A correlation in the lattice gas on the trellis lattice with two types of bond

The infinite trellis lattice has sites A and B in each cell (x,y). With a bare letter meaning cell 0, the bonds of type 1 are the translates of A–B, A–B(−1,0) and A–B(0,−1); those of type 2 are the translates of A–A(1,0) and B–B(1,0). Each site holds n = 0 or 1 particles. The Boltzmann weight has a factor (1/3)^(nᵢnⱼ) for each bond of type 1, 2^(nᵢnⱼ) for each bond of type 2 and (1/2)^nᵢ for each site. Bound ⟨nᵢnⱼ⟩ on sites A and A(1,0), averaged over the lattice's symmetries, in any periodic Gibbs state.

Bounds are rounded outwards (lower ones down, upper ones up), and the gaps between them come from the printed numbers.

Averaging over lattice symmetries keeps a state Gibbs. In a Gibbs state any finite set of free sites has Boltzmann probabilities given its boundary (the Dobrushin–Lanford–Ruelle equations), but the boundary's distribution is unknown. So any quantity's average lies between its least and greatest conditional mean, and terms that average to zero by symmetry may be added to it first. The tables give these conditional means, with one boundary state for each distinct row of means, and in each ⟨X⟩ is the wanted average.

Let site 0 = A be free, with the boundary 1 = B, 2 = B(−1,0), 3 = B(0,−1), 4 = A(1,0), 5 = A(−1,0). Take X = (n₀n₄ + n₀n₅)/2, Y = n₀, V = (n₄ + n₅)/2 and W = (n₁ + n₂ + n₃ + n₄ + n₅)/5. By symmetry ⟨Y⟩ = ⟨V⟩ and ⟨Y⟩ = ⟨W⟩.
boundary | odds 0:1 | X | Y | V | W | X + (1/7)(Y − V) − (1/11)(Y − W) | X + (27/26)(Y − V) − (5/14)(Y − W)
00000 | 2:1 | 0 | 1/3 | 0 | 0 | 4/231 | 62/273
00001 | 1:1 | 1/4 | 1/2 | 1/2 | 1/5 | 0.223 | 0.143
00011 | 1:2 | 2/3 | 2/3 | 1 | 2/5 | 0.595 | 0.225
00100 | 6:1 | 0 | 1/7 | 0 | 1/5 | 0.026 | 0.169
00101 | 3:1 | 1/8 | 1/4 | 1/2 | 2/5 | 0.103 | −0.081
00111 | 3:2 | 2/5 | 2/5 | 1 | 3/5 | 0.332 | −0.152
01100 | 18:1 | 0 | 1/19 | 0 | 2/5 | 0.039 | 0.179
01101 | 9:1 | 1/20 | 1/10 | 1/2 | 3/5 | 0.038 | −0.187
01111 | 9:2 | 2/11 | 2/11 | 1 | 4/5 | 0.121 | −0.447
11100 | 54:1 | 0 | 1/55 | 0 | 3/5 | 0.055 | 0.227
11101 | 27:1 | 1/56 | 1/28 | 1/2 | 4/5 | 0.021 | −0.191
11111 | 27:2 | 2/29 | 2/29 | 1 | 1 | 0.021 | −0.565
X + (1/7)(Y − V) − (1/11)(Y − W) is least at 00000, so ⟨X⟩ ≥ 4/231. X + (27/26)(Y − V) − (5/14)(Y − W) is greatest at 00000, so ⟨X⟩ ≤ 62/273.

Using every such identity gives a linear program for the boundary states' probabilities. Each row below adds one set of free sites, which replaces any that it contains. Gaps are relative to |⟨nᵢnⱼ⟩|, which is 0.118 at the last row's midpoint.
region added | unknowns | ⟨nᵢnⱼ⟩ ≥ | ⟨nᵢnⱼ⟩ ≤ | gap | time
each single site | 20 | 0.040 | 0.206 | 141% | <0.01 s
B(−1,0), A | 36 | 0.072 | 0.189 | 99.2% | <0.01 s
A, A(1,0) | 108 | 0.092 | 0.159 | 57% | 0.03 s
B(0,−1), A | 184 | 0.093 | 0.159 | 56% | 0.05 s
A, B, A(1,0) | 148 | 0.094 | 0.159 | 55% | 0.03 s
B(−1,0), A, A(1,0) | 404 | 0.095 | 0.137 | 36% | 0.2 s
B(−1,0), A, B, A(1,0) | 212 | 0.095 | 0.137 | 36% | 0.06 s
A, B, A(1,0), B(1,0), A(2,0) | 348 | 0.107 | 0.134 | 23% | 0.2 s
B(−1,0), A, B, A(1,0), B(1,0), A(2,0) | 604 | 0.109 | 0.126 | 14% | 0.9 s
A, B, A(1,0), B(1,0), A(2,0), B(2,0), A(3,0) | 1,132 | 0.111 | 0.125 | 12% | 7 s

In row 8, the range is [0.005, 0.323] from one region and its own symmetries alone, [0.096, 0.151] with identities between single sites and [0.106, 0.134] with those between pairs. With the weight (1/3)^(nᵢnⱼ) changed to w^(nᵢnⱼ), row 8 gives [0.086, 0.131] at w = 1/8, [0.092, 0.131] at w = 1/5, [0.131, 0.147] at w = 1/2 and [0.166, 0.174] at w = 2/3.